Free energy of the spin-½ Heisenberg antiferromagnet on the bilayer kagome lattice at T = 4

The infinite bilayer kagome lattice has sites A to F in each cell (x,y). The bonds are A–B, A–C, A–C(−1,0), A–E, A–E(0,−1), B–D, B–D(−1,0), B–F, B–F(0,−1), C–D, C–E, C–E(1,−1), D–F, D–F(1,−1), E–F and their translates, where a bare letter means cell 0. Each site has Pauli matrices σ = (X, Y, Z), and H is the sum of σᵢ·σⱼ over bonds. Bound f = −T ln tr e^(−H/T) per site.

Bounds are rounded outwards (lower ones down, upper ones up). Gaps and their scale Δ come from the printed numbers, and Δ is rounded up.

Cover the lattice with copies of a tile of N sites. The product of their Gibbs states gives Nf ≤ −T ln tr e^(−H_tile/T) + ⟨cut bonds⟩ (Gibbs–Bogoliubov). For a lower bound, put bonds related by H's symmetries in one class, and divide each coupling in the tile by the share of its class that the tiles keep. H is then the mean of that tiling's symmetric images, and as f is concave in H, Nf is at least the scaled tile's free energy.

The tile 1 = A, 2 = B, 3 = C, 4 = D, 5 = E, 6 = F has these levels.
total spin 0: −5 − 2√13, −7 (×2), −3, −5 + 2√13
total spin 1: −4 − √17 (×2), −7, −1 − 2√5, −1 (×2), −4 + √17 (×2), −1 + 2√5
total spin 2: −1 (×2), 3 (×2), 5
total spin 3: 9
The trace is e^(3.05) + 6e^(2.03) + 5e^(7/4) + 3e^(1.37) + e^(3/4) + … ≈ 144.66, and the cut bonds average zero, so f ≤ −3.3162. Scaling 1–3, 2–4, 1–5, 3–5, 2–6, 4–6 by 2 makes the trace e^(4.41) + 11e^(13/4) + 3e^(2.70) + e^(9/4) + 22e^(1/4) + … ≈ 454.2, so f ≥ −4.0791.

These are the bounds from the most compact tiles found, with times that leave out that search.
N | bonds kept | f ≥ | f ≤ | time
6 | 9 of 15 | −4.0791 | −3.3162 | 0.03 s
12 | 20 of 30 | −3.9958 | −3.3768 | 3 s

Now order the sites by y, then x, then letter. Give each a shield, a few earlier sites, and let h be its bonds to earlier sites. By strong subadditivity, f is at least the mean over sites of ⟨h⟩ − T[S(site and shield) − S(shield)]. Each term alone is at least −T ln λmax(R), where R is e^(−h/T) traced over the site.
A has the earlier neighbours C(−1,0), E(0,−1), and R has eigenvalues 2.000, 2.621 (×3). Its shield then grows by E(1,−1), D(−1,0), F(0,−1), F(1,−1).
B has the earlier neighbours A, D(−1,0), F(0,−1), and R has eigenvalues 2.227 (×4), 3.208 (×4). Its shield then grows by F(1,−1), E(1,−1), F(−1,0).
C has the earlier neighbours A, E(1,−1), and R has eigenvalues 2.000, 2.621 (×3). Its shield then grows by B, F(1,−1), E(2,−1), F(2,−1).
D has the earlier neighbours C, B, F(1,−1), and R has eigenvalues 2.227 (×4), 3.208 (×4). Its shield then grows by F(2,−1), A, E(1,−1).
E has the earlier neighbours C, A, and R has eigenvalues 2.000, 2.621 (×3). Its shield then grows by D, B, E(−1,0), F(−1,0).
F has the earlier neighbours E, D, B, and R has eigenvalues 2.227 (×4), 3.208 (×4). Its shield then grows by F(−1,0), E(−1,0), F(2,−1).
So −(2/3) ln(2.621 × 3.208 × 2.621 × 3.208 × 2.621 × 3.208) gives f ≥ −4.26. The Markov entropy decomposition instead minimizes that mean over density matrices that agree wherever their images under H's symmetries overlap, with shields grown to k sites. Its gap to the best tiling's f ≤ −3.3768 is given relative to Δ = 0.888, the most that the best lower bound lets f lie below −T ln 2.
k | unknown averages | f ≥ | gap/Δ | time
2 | 10 | −3.8082 | 49% | 0.4 s
3 | 21 | −3.7142 | 38% | 0.4 s
4 | 88 | −3.6795 | 34% | 1 s
5 | 387 | −3.6658 | 33% | 7 s
6 | 1467 | −3.6604 | 32% | 46 s

These are some uncertified averages in the density matrices that attain those bounds, with a dash where none of them holds the sites.
average | k = 2 | k = 3 | k = 6
⟨XX⟩ on A, B | −0.345 | −0.327 | −0.281
⟨XX⟩ on A, C | −0.225 | −0.217 | −0.205
⟨ZZ⟩ on A, E(1,−1) | 0.333 | 0.123 | 0.037
⟨ZZ⟩ on C(−1,0), E(1,−1) | – | −0.190 | −0.012
⟨ZZ⟩ on E(0,−1), E(1,−1) | – | −0.190 | −0.012
⟨ZZ⟩ on A, D(−1,0) | 0.194 | 0.137 | 0.073
⟨ZZ⟩ on E(1,−1), B | – | −0.339 | −0.021

With translations as the only lattice symmetry, k = 4 gives −3.7126. For comparison, the high-temperature series −T ln 2 − (15/4)T⁻¹ − (1/2)T⁻² + (77/8)T⁻³ is no bound. It is set beside the bounds on f here.
T | k = 4 ≥ | tiles ≤ | series
16 | −11.327 | −11.248 | −11.324
8 | −6.016 | −5.860 | −6.003
4 | −3.680 | −3.376 | −3.591
2 | −2.923 | −2.415 | −2.183
1 | −2.819 | −2.172 | 4.682